Two-electron density-matrix bounds for the fulvene radical anion (C₆H₆⁻), (9e, 9o)

The model geometry is planar C2v, with these bond lengths in Å: C1–C2 1.38; C2–C3, C2–C6 1.43; C3–C4, C5–C6 1.38; C4–C5 1.41; C1–H1, C1–H2 1.08; C3–H3, C6–H6 1.08; C4–H4, C5–H5 1.09. Angles: C3–C2–C1 127°, H1–C1–C2 122°, H3–C3–C2 125°, H4–C4–C3 126°. H is the Coulomb Hamiltonian of 9 electrons in the 9 natural orbitals of a ²B₁ CASSCF/6-31G solution, with 17 inner orbitals (10 a₁, 1 b₁, 6 b₂) kept full. This finite model is defined by its integrals in double precision, and its lower bounds say nothing about the continuum.

Orbitals (C2v labels; main atomic weights):
1 (a₁): σ(C2–C3, C2–C6); C3/C6 2p 41%, C2 2s 26%, C2 2p 22%
2 (b₂): σ(C2–C3, C2–C6); C2 2p 49%, C3/C6 2p 37%
3 (b₁): π(C–C); C2 2p 52%, C1 2p 23%
4 (a₂): π(C3–C4, C5–C6); C3/C6 2p 70%, C4/C5 2p 29%
5 (b₁): mixed π; C1 2p 65%, C3/C6 2p 21%
6 (b₁): π*(C–C); C2 2p 45%, C3/C6 2p 40%
7 (a₂): π*(C–C); C4/C5 2p 63%, C3/C6 2p 30%
8 (a₁): σ*(C2–C3, C2–C6); C2 2s 36%, C3/C6 2p 29%, C3/C6 2s 19%
9 (b₂): σ*(C2–C3, C2–C6); C2 2p 46%, C3/C6 2p 30%

The determinant Φ with occupations |222210000⟩ and unpaired spins up lies at −230.5177 hartree. E is H's lowest doublet eigenvalue, in millihartree (mEh) from there, and −E will be called the correlation energy. How closely does each positivity condition bound E, and what does it forbid?

Energy bounds are rounded outwards (lower ones down, upper ones up). The gaps and percentages that follow come from the printed numbers, and are rounded down where marked ≥.

⟨H⟩ is linear in the one- and two-electron density matrices (the moments), so its minimum under conditions that every state obeys is a lower bound, here certified in interval arithmetic. The minimizing moments are called the optimum. With annihilators a, occupations n = a†a and their total N, ⟨B†B⟩ ≥ 0 for any linear combination B of monomials aa (D), a†a† (Q) or a†a (G). For aaa (T1) or a†aa (T2), the three-electron terms cancel in ⟨B†B + BB†⟩ ≥ 0. With S_z = S = 1/2, the sum rules are ⟨X(N↑ − 5)⟩ = ⟨X(N↓ − 4)⟩ = ⟨XS₊⟩ = 0 for X = 1 or a†a. They fix 10 ↑↑, 20 ↑↓ and 6 ↓↓ electron pairs, and 6, 20 and 10 hole pairs. The 1,263 distinct moments fill blocks of these sizes.
operators | A₁ | A₂ | B₁ | B₂
D, Q, ΔS_z = 0 | 21 | 20 | 20 | 20
D, Q, ΔS_z = ±1 | 6 | 10 | 10 | 10
G, ΔS_z = 0 | 42 | 40 | 40 | 40
G, ΔS_z = ±1 | 21 | 20 | 20 | 20
T1, ΔS_z = ±1/2 | 82 | 82 | 78 | 82
T1, ΔS_z = ±3/2 | 22 | 22 | 18 | 22
T2, ΔS_z = ±1/2 | 264 | 264 | 261 | 264
T2, ΔS_z = ±3/2 | 82 | 82 | 78 | 82

H couples Φ by V = 60 mEh to a function with occupations |221211000⟩ that lies Δ = 515 above it, so those two alone reach about Δ/2 − √(V² + Δ²/4) = −6.9. Full CI (2,220 ²B₁ functions) gives a state Ψ with the leading weights |222210000⟩ 0.925, |221211000⟩ 0.012, |222010200⟩ 0.0090, |220212000⟩ 0.0062, |221111100⟩ 0.0052, |211211001⟩ 0.0043 and occupations 1.983, 1.976, 1.955, 1.954, 0.999, 0.056, 0.035, 0.021, 0.020. Ψ proves E ≤ −93.097 and is numerically exact, so a lower bound's gap to that is its own slack. Among cheaper upper bounds, CISD (119 functions) gives −88.1, CISDT (539 functions) gives −89.9 and CISDTQ (1,299 functions) gives −93.011, with excitations counted by orbital occupations.

In the ladder, Pauli caps each spin orbital at one electron. An eigenvalue is the least value of a condition's mean square over B with coefficients of norm 1, and the last column has those below −10⁻⁵ of the next two conditions, at each optimum.
conditions | E ≥ | gap | gap over −E | seconds | eigenvalues
D | −4759 | 4665.903 | 5012% | 0.8 | Q −3.5, G −16
D+Pauli | −3103 | 3009.903 | 3233% | 0.7 | Q −1.0, G −6.1
DQ | −643 | 549.903 | 591% | 0.7 | G −1.9, T1 −0.45
DG | −114.7 | 21.603 | 23% | 0.9 | Q −0.023, T1 −0.028
DQG | −109.49 | 16.393 | 18% | 0.9 | T1 −0.0090, T2 −0.018
DQG+T1 | −98.28 | 5.183 | 5.6% | 2.1 | T2 −0.0040
DQG+T2 | −93.638 | 0.541 | 0.58% | 16 | T1 −0.00005
DQG+T1+T2 | −93.636 | 0.539 | 0.58% | 18 | –

D alone lets orbital 2 [σ(C2–C3, C2–C6)] hold 4.28 electrons, and Pauli closes 35% of the D gap.

The D+Pauli optimum violates Q, for example on orbitals 1 [σ(C2–C3, C2–C6)] and 4 [π(C3–C4, C5–C6)]. For B = a†₁↑a†₄↑, B†B = (1−n₁↑)(1−n₄↑) = 1 − n₁↑ − n₄↑ + n₁↑n₄↑ has the rounded mean 0.000 in Ψ, but −0.919 in that optimum. In all, Q closes 82% of the D+Pauli gap. Imposing this inequality alone gives E ≥ −3087, or 0.7% of the gain from Q. All of Q on these 2 orbitals gives E ≥ −2947, or 6.3% of that gain.

The DQ optimum violates G, for example on orbitals 1 [σ(C2–C3, C2–C6)], 5 [mixed π] and 8 [σ*(C2–C3, C2–C6)]. Take B₁ = a†₈↑a₅↓ and B₂ = a†₁↑a₅↓.
rounded mean of | Ψ | DQ
B₁†B₁ = n₅↓(1−n₈↑) = n₅↓ − n₅↓n₈↑ | 0.015 | −0.134
B₂†B₂ = (1−n₁↑)n₅↓ = n₅↓ − n₁↑n₅↓ | 0.000 | −0.143
B₁†B₂ = −n₅↓a†₁↑a₈↑ | 0.000 | −0.367
The last column's −0.143 for B₂ is already impossible, and the cross term makes it worse. For B = B₁ + B₂, ⟨B†B⟩ = −0.134 − 0.143 − 2×0.367 = −1.011, against 0.015 in Ψ. In all, G closes 97% of the DQ gap. Imposing this 2×2 block alone gives E ≥ −638, or 0.9% of the gain from G. All of G on these 3 orbitals gives E ≥ −618, or 4.7% of that gain.

The DG optimum violates Q, for example on orbitals 3 [π(C–C)], 4 [π(C3–C4, C5–C6)] and 6, 7 [π*(C–C)]. Take B₁ = a†₄↑a†₇↑ and B₂ = a†₃↑a†₆↑.
rounded mean of | Ψ | DG
B₁†B₁ = (1−n₄↑)(1−n₇↑) = 1 − n₄↑ − n₇↑ + n₄↑n₇↑ | 0.008 | 0.003
B₂†B₂ = (1−n₃↑)(1−n₆↑) = 1 − n₃↑ − n₆↑ + n₃↑n₆↑ | 0.004 | 0.003
B₁†B₂ = a₇↑a₄↑a†₃↑a†₆↑ = a†₃↑a†₆↑a₇↑a₄↑ | 0.005 | 0.009
In the last column the cross term's size exceeds the Cauchy–Schwarz limit √(0.003×0.003) = 0.003. For B = B₁ − B₂, ⟨B†B⟩ = 0.003 + 0.003 − 2×0.009 = −0.012, against 0.002 in Ψ. In all, Q closes 24% of the DG gap. Imposing this 2×2 block alone gives E ≥ −114.4, or 5.8% of the gain from Q. All of Q on these 4 orbitals gives E ≥ −114.3, or 7.7% of that gain.

The DQG optimum violates T1, for example on orbitals 4 [π(C3–C4, C5–C6)] and 6, 7 [π*(C–C)]. For B = a₇↓a₆↑a₄↑ (braces are anticommutators), {B†, B} = n₄↑n₆↑n₇↓ + (1−n₄↑)(1−n₆↑)(1−n₇↓) = 1 − n₄↑ − n₆↑ − n₇↓ + n₄↑n₆↑ + n₄↑n₇↓ + n₆↑n₇↓ has the mean 0.002 in Ψ, but −0.005 in that optimum. In all, T1 closes 68% of the DQG gap. Imposing this inequality alone gives E ≥ −109.40, or 0.8% of the gain from T1. All of T1 on these 3 orbitals gives E ≥ −109.38, or 1.0% of that gain.

The DQG optimum violates T2, for example on orbitals 3 [π(C–C)], 5 [mixed π] and 7 [π*(C–C)]. Take B₁ = a†₇↓a₇↑a₃↑ and B₂ = a†₇↓a₇↑a₅↑.
rounded mean of | Ψ | DQG
{B₁†, B₁} = n₃↑n₇↑(1−n₇↓) + (1−n₃↑)(1−n₇↑)n₇↓ = n₇↓ + n₃↑n₇↑ − n₃↑n₇↓ − n₇↑n₇↓ | 0.0069 | 0.0038
{B₂†, B₂} = n₅↑n₇↑(1−n₇↓) + (1−n₅↑)(1−n₇↑)n₇↓ | 0.0060 | 0.0006
{B₁†, B₂} = [n₇↑(1−n₇↓) − (1−n₇↑)n₇↓]a†₃↑a₅↑ = (n₇↑ − n₇↓)a†₃↑a₅↑ | −0.0044 | −0.0061
In the last column the cross term's size exceeds the Cauchy–Schwarz limit √(0.0038×0.0006) = 0.0015. For B = B₁ + B₂, ⟨B†B + BB†⟩ = 0.0038 + 0.0006 − 2×0.0061 = −0.0078, against 0.0041 in Ψ. In all, T2 closes 97% of the DQG gap. Imposing this 2×2 block alone gives E ≥ −109.44, or 0.3% of the gain from T2. All of T2 on these 3 orbitals gives E ≥ −109.44, or 0.3% of that gain.

T2 closes 90% of the DQG+T1 gap. Its eigenvalue −0.0040 at that optimum belongs to B = 0.38 a†₇↑a₆↑a₄↓ − 0.38 a†₃↑a₄↓a₄↑ − 0.26 a†₅↑a₄↓a₄↑ − 0.26 a†₅↓a₆↓a₃↓ + 0.21 a†₃↑a₅↑a₃↓ + …

The optima's moments, here and above, are uncertified. In this selection, n with no arrow counts both spins, and S is an orbital's spin.
rounded mean of | Ψ | DQG+T1+T2 | DQG+T1 | DQG | DQ
n₁ | 1.983 | 1.983 | 1.981 | 1.977 | 1.438
n₂ | 1.976 | 1.976 | 1.972 | 1.973 | 1.437
n₃ | 1.955 | 1.955 | 1.952 | 1.948 | 1.476
n₄ | 1.954 | 1.953 | 1.949 | 1.941 | 1.107
n₅ | 0.999 | 0.999 | 1.002 | 1.001 | 1.002
n₆ | 0.056 | 0.057 | 0.059 | 0.063 | 0.522
n₇ | 0.035 | 0.036 | 0.040 | 0.047 | 0.893
n₈ | 0.021 | 0.021 | 0.023 | 0.025 | 0.562
n₉ | 0.020 | 0.020 | 0.021 | 0.026 | 0.562
a†₇↑a†₇↓a₄↓a₄↑ | −0.096 | −0.096 | −0.102 | −0.114 | −0.015
a†₆↑a†₆↓a₃↓a₃↑ | −0.079 | −0.079 | −0.081 | −0.087 | −0.184
a†₉↑a†₉↓a₂↓a₂↑ | −0.055 | −0.056 | −0.061 | −0.070 | −0.108
S₄·S₆ | −0.008 | −0.008 | −0.008 | −0.007 | −0.050
S₃·S₅ | −0.007 | −0.007 | −0.009 | −0.010 | −0.022

So −93.636 ≤ E ≤ −93.097. CISD provably holds at least 88.1/109.49 ≥ 80.4% of the correlation energy by DQG, and 88.1/93.636 ≥ 94.0% by DQG+T1+T2.